Saturation field of competing exchange on the bilayer triakis triangular lattice, J = (1, 1, −1, 1)

Spins 1/2 sit on the infinite bilayer triakis triangular lattice. Its 2D cell has six sites (A1, A2, B1 to B4), and A1(1,0) is A1 shifted by (1,0) cells. Each cell's 21 bonds form four symmetry classes:
class 1, J₁ = 1: A1–A1(1,0), A1–A1(0,1), A1–A1(1,−1), A2–A2(1,0), A2–A2(0,1), A2–A2(1,−1) (in a layer, making separate nets)
class 2, J₂ = 1: A1–B1, A1–B1(0,−1), A1–B1(1,−1), A1–B3, A1–B3(−1,0), A1–B3(0,−1), A2–B2, A2–B2(0,−1), A2–B2(1,−1), A2–B4, A2–B4(−1,0), A2–B4(0,−1) (in a layer, making separate nets)
class 3, J₃ = −1: A1–A2 (rungs, making dimers)
class 4, J₄ = 1: B1–B2, B3–B4 (rungs, making dimers)
H = Σ J Sᵢ·Sⱼ − h Σ Sᶻᵢ counts each bond once, with ħ = 1. Bound h*, the least h at which the fully polarized state is a ground state.

Bounds are rounded outwards (lower ones down, upper ones up), and a tiny safety margin can shift even round values. Gaps come from the printed bounds.

Let p₁, p₂, p₃, p₄ average the singlet projector Π = 1/4 − S·S by class, and n average ν = 1/2 − Sᶻ. A cell's energy exceeds the polarized state's by −6p₁ − 12p₂ + p₃ − 2p₄ + 6hn. Since 0 ≤ Πᵢⱼ ≤ νᵢ + νⱼ, and the antiferromagnetic couplings sum to 12 at A1 and 4 at B1, h* ≤ 12.

Give a magnon, or one flipped spin, the amplitudes u = 10, 10, 1, 1, −1, −1 on A1, A2, B1, B2, B3, B4, changing sign with each step along the second axis. A bond's Π is then (Δu)²/2, and by class Σ(Δu)² is 4 × 20² = 1600, 4 × 9² + 8 × 11² = 1292, 0 and 0. So h* ≥ (1600 + 1292)/(2 × 204) = 241/34 > 7.088.

This optimized state lies below the polarized one for h under its entry, by interval arithmetic.
state | h* ≥
one magnon, with Bloch phases (120°, −120°) per cell | 7.500
A search for compact bound states of two, three or four magnons found none that beats one magnon.

Spread the coefficients of −6p₁ − 12p₂ + p₃ − 2p₄ + 6hn over a cluster to make an operator W, perhaps with added terms whose weights cancel over equivalent places. If W ≥ 0, then summing its symmetry copies shows that no state lies below the polarized one, so h* ≤ h. Here is one of 6 clusters tried with tuned weights, the best trade-off of bound and simplicity in its size range:
I, B1 with its four neighbours and one further site: B1, A1, B2, A1(0,1), A1(−1,1), A2
The table has the best h at which a search by Newton's method certified each, to 0.001, with the number of free weights in brackets.
cluster | sites | equal weights | tuned weights | added pair terms | added three-site terms | gap relative to 7.500 | seconds
I | 6 | 9.001 | 7.501 (6) | 7.501 (16) | 7.501 (41) | 0.013% | 1

At h = 7.51, number the sites of I from 1 to 6 and share out these weights evenly:
Π, class 1, total −6: −4 over 2–4, 2–5; −2 over 4–5
Π, class 2, total −12: −4 over 1–2; −8 over 1–4, 1–5; 0 over 3–6
Π, class 3, total 1: 1 over 2–6
Π, class 4, total −2: −2 over 1–3
ν, A sites, total 15.02: 5 over 2; 10.02 over 4, 5; 0 over 6
ν, B sites, total 30.04: 14.9 over 1; 15.14 over 3
With 1 to 6 flipped spins, W's lowest levels are 0.0020, 0.12, 2.6, 8.2, 22, 45. Interval Cholesky factorization proves W ≥ 0.0019 outside the polarized state, where it vanishes, so h* ≤ 7.51. The table's 7.501 comes from a separate certificate at that h, with the weights tuned to seven decimals.

The best upper bound is the table's entry for I with tuned weights, whose certificate isn't printed. So 7.500 ≤ h* ≤ 7.501. The two sides are only 0.001 apart.